Can the atom pK⁻ bind an electron?

With rounded mass ratios and Coulomb forces alone, (p, K⁻, e⁻) has masses 1840, 966 and 1 and charges 1, −1 and −1. In the 3D continuum (ħ = 1),
H = p₁²/3680 + p₂²/1932 + p₃²/2 − 1/r₁₂ − 1/r₁₃ + 1/r₂₃.
E is the bottom of the spectrum at zero total momentum.

Bounds within the proof are rounded outwards (lower ones down, upper ones up), with their coefficients rounded in the safe direction. Percentages come from the printed numbers.

1. Splitting off the atom. The atom's reduced mass is at least 633, so its ground state φ lies at least 237.375 below its other states. Particle 3, at R from the atom's centre of mass, has a reduced mass M < 1 and feels W = 1/r₂₃ − 1/r₁₃. Write ψ = φ·f(R) + χ, with χ orthogonal to φ at each R. The energy above the atom is then χ's part, f's part and their cross term. Without the repulsion, particle 3's kinetic energy and attraction are at least the hydrogenic −M/2. So χ's part is at least 236.875‖χ‖².

2. The static potential. In φ, particles 1 and 2 form clouds e^(−3680r) and e^(−1932r) about the centre of mass, so W averages to (1840 + 1/R)e^(−3680R) − (966 + 1/R)e^(−1932R). With x = 966R the negative term is x(1 + x)e^(−2x)/(966R²) < 0.3/(966R²), so the average is above −0.00032/R².

3. The coupling. With t = r/R, R²/|R − r|² averages over directions to Σ t^(2ℓ)/(2ℓ + 1) for t < 1, and to Σ t^(−2ℓ−2)/(2ℓ + 1) for t > 1. The ℓ = 0 term is at most 1, and the rest integrate over ln r to Σ 1/(2ℓ(ℓ + 1)) = 1/2. A cloud e^(−2x) has the weight 4x³e^(−2x) ≤ 13.5e^(−3) < 0.68 per unit of ln r. So each term of W has a mean square below (1 + 0.68/2)/R², and, as their signs differ, ⟨W²⟩ < 2.68/R². Using up χ's margin, 2|⟨χ|W|φf⟩| ≤ 236.875‖χ‖² + 0.0114∫f²/R², since 2.68/236.875 ≤ 0.0114.

4. Hardy's inequality. The kinetic energy of f is at least ∫f²/(8R²), and 0.00032 + 0.0114 < 1/8. So no state lies below the atom, while spreading f out approaches it.

Result: E is exactly the atom's energy, −1840·966/(2·2806) ≈ −316.7, so nothing binds. The proof uses 9.4% of Hardy's term. It would still work for a third particle of mass 10, as 0.00032 + 2.68/(237.375 − 10/2) ≤ 1/(8·10).

Second case. With rounded mass ratios and Coulomb forces alone, (p, K⁻, e⁺) has masses 1840, 966 and 1 and charges 1, −1 and 1. In the 3D continuum (ħ = 1),
H = p₁²/3680 + p₂²/1932 + p₃²/2 − 1/r₁₂ + 1/r₁₃ − 1/r₂₃.

1. Splitting off the atom. The atom's reduced mass is at least 633, so its ground state φ lies at least 237.375 below its other states. Particle 3, at R from the atom's centre of mass, has a reduced mass M < 1 and feels W = 1/r₁₃ − 1/r₂₃. So χ's part is at least 236.875‖χ‖².

2. The static potential. In φ, particles 1 and 2 form clouds e^(−3680r) and e^(−1932r) about the centre of mass, so W averages to (966 + 1/R)e^(−1932R) − (1840 + 1/R)e^(−3680R). That's positive, as the attracting cloud is the wider.

3. The coupling. As in the last case.

4. Hardy's inequality. The kinetic energy of f is at least ∫f²/(8R²), and 0.0114 < 1/8.

Result: E is exactly the atom's energy, −1840·966/(2·2806) ≈ −316.7, so nothing binds. The proof uses 9.1% of Hardy's term. It would still work for a third particle of mass 10, as 2.68/(237.375 − 10/2) ≤ 1/(8·10).